A Bose mixture of 4 + 8 particles with masses 1 and 3

In the 3D continuum (ħ = 1), 4 bosons A of mass 1 and 8 bosons B of mass 3 attract through −g/r, with g = 3 for AA, 2 for BB and 1 for AB. Bound the lowest energy E at zero total momentum.

Final and intermediate bounds are rounded outwards (lower ones down, upper ones up). Gaps come from the printed bounds.

1. Sharing the kinetic energy. Give like pairs k = (pᵢ − pⱼ)/2, and unlike ones, with i in A, k = xpᵢ − ypⱼ, where x + y = 1. Each k is conjugate to its pair's separation, so if the kinetic energy is Σ ak², H is a sum of hydrogen atoms, each at least −g²/(4a). Let S and S′ be each species' sum of p², and ±Q its total momentum. Then Σ k² is (4S − Q²)/4 over AA, (8S′ − Q²)/4 over BB, and 8x²S + 4y²S′ + 2xyQ² over AB. Matching the kinetic energy fixes the three a. The best x below comes from a scan.
x = 1/2: (13/54)(4S − Q²)/4 + (1/54)(8S′ − Q²)/4 + (7/54)(2S + S′ + Q²/2) = S/2 + S′/6,
so E ≥ −(6·3²/(13/54) + 28·2²/(1/54) + 32·1²/(7/54))/4 = −148311/91 ≥ −1629.8.
x = 3/4: (1/14)(4S − Q²)/4 + (1/14)(8S′ − Q²)/4 + (2/21)(9S/2 + S′/4 + 3Q²/8) = S/2 + S′/6,
so E ≥ −(6·3²/(1/14) + 28·2²/(1/14) + 32·1²/(2/21))/4 = −665.
x = 0.7: (181/1734)(4S − Q²)/4 + (113/1734)(8S′ − Q²)/4 + (175/1734)(3.92S + 0.36S′ + 0.42Q²) = S/2 + S′/6,
so E ≥ −(6·3²/(181/1734) + 28·2²/(113/1734) + 32·1²/(175/1734))/4 ≥ −638.3.

2. Local energy. For ψ > 0, E is at least the least Hψ/ψ (Barta). Take a product of e^(−cr) over pairs, with c = μg and μ the reduced mass. Every 1/r cancels, each pair leaves −c²/(2μ), and each angle leaves −w cos θ, with w the product of the corner's two c over its mass. Maximize each triangle's three angles together. With unit vectors eᵢ along the opposite sides, taken round the triangle, Σ wᵢ cos θᵢ = w₁w₂w₃(Σ 1/wᵢ² − |Σ eᵢ/wᵢ|²)/2. Drop the square, unless one 1/w outweighs the other two: then the maximum is on a line, the two larger w less the smallest. Here c = 3/2 for AA, 3 for BB and 3/4 for AB, and the pairs leave −6·(9/4) − 28·3 − 32·(3/8) = −219/2.
Four triangles AAA: w = 9/4, 9/4, 9/4 give at most 3·(9/4)/2 = 3.375
48 triangles AAB: w = 9/8, 9/8, 3/16 give at most 9/8 + 9/8 − 3/16 ≤ 2.063
112 triangles ABB: w = 9/16, 3/4, 3/4 give at most ((3/4)·(3/4)/(9/16) + (3/4)·(9/16)/(3/4) + (3/4)·(9/16)/(3/4))/2 ≤ 1.063
56 triangles BBB: w = 3, 3, 3 give at most 3·3/2 = 4.5
So E ≥ −219/2 − 4·3.375 − 48·2.063 − 112·1.063 − 56·4.5 ≥ −593.1.

3. Product states. Any state bounds E from above, by −V²/(4T) after the best dilation, where V is its attraction and T its kinetic energy less the centre of mass's. N particles of mass m add N(1/m − 1/28)⟨p²⟩/2 to T. Clouds from e^(−ar) and e^(−br) have ⟨1/r₁₂⟩ = ab(a² + 3ab + b²)/(a + b)³, which is 5a/8 at a = b. For e^(−ar²/2) and e^(−br²/2) it's 2√(ab/(π(a + b))). T is 27/14 of an A's ⟨p²⟩ plus 25/21 of a B's.
With A in e^(−r) and B in e^(−2r), T = 27/14 + (25/21)·4 = 281/42 and V = 18·5·1/8 + 56·5·2/8 + 32·2·(1² + 3·2 + 2²)/3³ ≥ 107.32. So E ≤ −107.32²/(4·(281/42)) ≤ −430.3.
With A in e^(−r²/2) and B in e^(−2r²), T = 1.5·(27/14 + (25/21)·4) = 281/28 and V = (2/√π)(18·√(1/2) + 56·√2 + 32·√0.8) ≥ 136.02. So E ≤ −136.02²/(4·(281/28)) ≤ −460.8.

Result: −593.1 ≤ E ≤ −460.8. Relative to the trial state's total binding, 460.8, the gaps are 254% (shared kinetic energy at x = 1/2), 44.3% (shared kinetic energy at x = 3/4), 38.5% (shared kinetic energy at x = 0.7) and 28.7% (local energy). Alone, each species' energy is at least −N²(N − 1)mg²/16 (Hall–Post), or −27 − 336 in all, so mixing gains at least 97.8.

Second case. 4 bosons A of mass 1 and 8 bosons B of mass 3 attract through −g/r, with g = 1 for AA, 1 for BB and 4 for AB.

1. Sharing the kinetic energy.
x = 1/2: (13/54)(4S − Q²)/4 + (1/54)(8S′ − Q²)/4 + (7/54)(2S + S′ + Q²/2) = S/2 + S′/6,
so E ≥ −(6·1²/(13/54) + 28·1²/(1/54) + 32·4²/(7/54))/4 = −124821/91 ≥ −1372.
x = 3/4: (1/14)(4S − Q²)/4 + (1/14)(8S′ − Q²)/4 + (2/21)(9S/2 + S′/4 + 3Q²/8) = S/2 + S′/6,
so E ≥ −(6·1²/(1/14) + 28·1²/(1/14) + 32·4²/(2/21))/4 = −1463.
x = 0.56: (1819/9126)(4S − Q²)/4 + (337/9126)(8S′ − Q²)/4 + (4375/36504)(2.5088S + 0.7744S′ + 0.4928Q²) = S/2 + S′/6,
so E ≥ −(6·1²/(1819/9126) + 28·1²/(337/9126) + 32·4²/(4375/36504))/4 ≥ −1266.

2. Local energy. Here c = 1/2 for AA, 3/2 for BB and 3 for AB, and the pairs leave −6·(1/4) − 28·(3/4) − 32·6 = −429/2.
Four triangles AAA: w = 1/4, 1/4, 1/4 give at most 3·(1/4)/2 = 0.375
48 triangles AAB: w = 3/2, 3/2, 3 give at most (3·(3/2)/(3/2) + 3·(3/2)/(3/2) + (3/2)·(3/2)/3)/2 = 3.375
112 triangles ABB: w = 9, 3/2, 3/2 give at most (9·(3/2)/(3/2) + 9·(3/2)/(3/2) + (3/2)·(3/2)/9)/2 = 9.125
56 triangles BBB: w = 3/4, 3/4, 3/4 give at most 3·(3/4)/2 = 1.125
So E ≥ −429/2 − 4·0.375 − 48·3.375 − 112·9.125 − 56·1.125 = −1463.

3. Product states. T is 27/14 of an A's ⟨p²⟩ plus 25/21 of a B's.
With A in e^(−7r) and B in e^(−9r), T = (27/14)·49 + (25/21)·81 = 2673/14 and V = 6·5·7/8 + 28·5·9/8 + 128·7·9·(7² + 3·7·9 + 9²)/16³ ≥ 811.78. So E ≤ −811.78²/(4·(2673/14)) ≤ −862.
With A in e^(−5r²/2) and B in e^(−4r²), T = 1.5·((27/14)·5 + (25/21)·8) = 115/4 and V = (2/√π)(6·√(5/2) + 28·√4 + 128·√(40/13)) ≥ 327.24. So E ≤ −327.24²/(4·(115/4)) ≤ −931.

Result: −1266 ≤ E ≤ −931. Relative to the trial state's total binding, 931, the gaps are 47.4% (shared kinetic energy at x = 1/2), 57.1% (shared kinetic energy at x = 3/4), 36.0% (shared kinetic energy at x = 0.56) and 57.1% (local energy). Alone, each species' energy is at least −N²(N − 1)mg²/16 (Hall–Post), or −3 − 84 in all, so mixing gains at least 844.

Third case. 4 bosons A of mass 1 and 8 bosons B of mass 3 attract through −g/r, with g = 1 for AA, 3 for BB and 1 for AB.

1. Sharing the kinetic energy.
x = 1/2: (13/54)(4S − Q²)/4 + (1/54)(8S′ − Q²)/4 + (7/54)(2S + S′ + Q²/2) = S/2 + S′/6,
so E ≥ −(6·1²/(13/54) + 28·3²/(1/54) + 32·1²/(7/54))/4 = −315765/91 ≥ −3470.
x = 3/4: (1/14)(4S − Q²)/4 + (1/14)(8S′ − Q²)/4 + (2/21)(9S/2 + S′/4 + 3Q²/8) = S/2 + S′/6,
so E ≥ −(6·1²/(1/14) + 28·3²/(1/14) + 32·1²/(2/21))/4 = −987.
x = 0.8: (19/486)(4S − Q²)/4 + (37/486)(8S′ − Q²)/4 + (175/1944)(5.12S + 0.16S′ + 0.32Q²) = S/2 + S′/6,
so E ≥ −(6·1²/(19/486) + 28·3²/(37/486) + 32·1²/(175/1944))/4 ≥ −955.

2. Local energy. Here c = 1/2 for AA, 9/2 for BB and 3/4 for AB, and the pairs leave −6·(1/4) − 28·(27/4) − 32·(3/8) = −405/2.
Four triangles AAA: w = 1/4, 1/4, 1/4 give at most 3·(1/4)/2 = 0.375
48 triangles AAB: w = 3/8, 3/8, 3/16 give at most 3/8 + 3/8 − 3/16 = 0.5625
112 triangles ABB: w = 9/16, 9/8, 9/8 give at most 9/8 + 9/8 − 9/16 ≤ 1.688
56 triangles BBB: w = 27/4, 27/4, 27/4 give at most 3·(27/4)/2 ≤ 10.13
So E ≥ −405/2 − 4·0.375 − 48·0.5625 − 112·1.688 − 56·10.13 ≥ −988.

3. Product states. T is 27/14 of an A's ⟨p²⟩ plus 25/21 of a B's.
With A in e^(−r) and B in e^(−3r), T = 27/14 + (25/21)·9 = 177/14 and V = 6·5·1/8 + 84·5·3/8 + 32·3·(1² + 3·3 + 3²)/4³ = 189.75. So E ≤ −189.75²/(4·(177/14)) ≤ −711.
With A in e^(−r²/2) and B in e^(−9r²/2), T = 1.5·(27/14 + (25/21)·9) = 531/28 and V = (2/√π)(6·√(1/2) + 84·√(9/2) + 32·√0.9) ≥ 240.10. So E ≤ −240.10²/(4·(531/28)) ≤ −759.

Result: −955 ≤ E ≤ −759. Relative to the trial state's total binding, 759, the gaps are 357% (shared kinetic energy at x = 1/2), 30.0% (shared kinetic energy at x = 3/4), 25.8% (shared kinetic energy at x = 0.8) and 30.2% (local energy).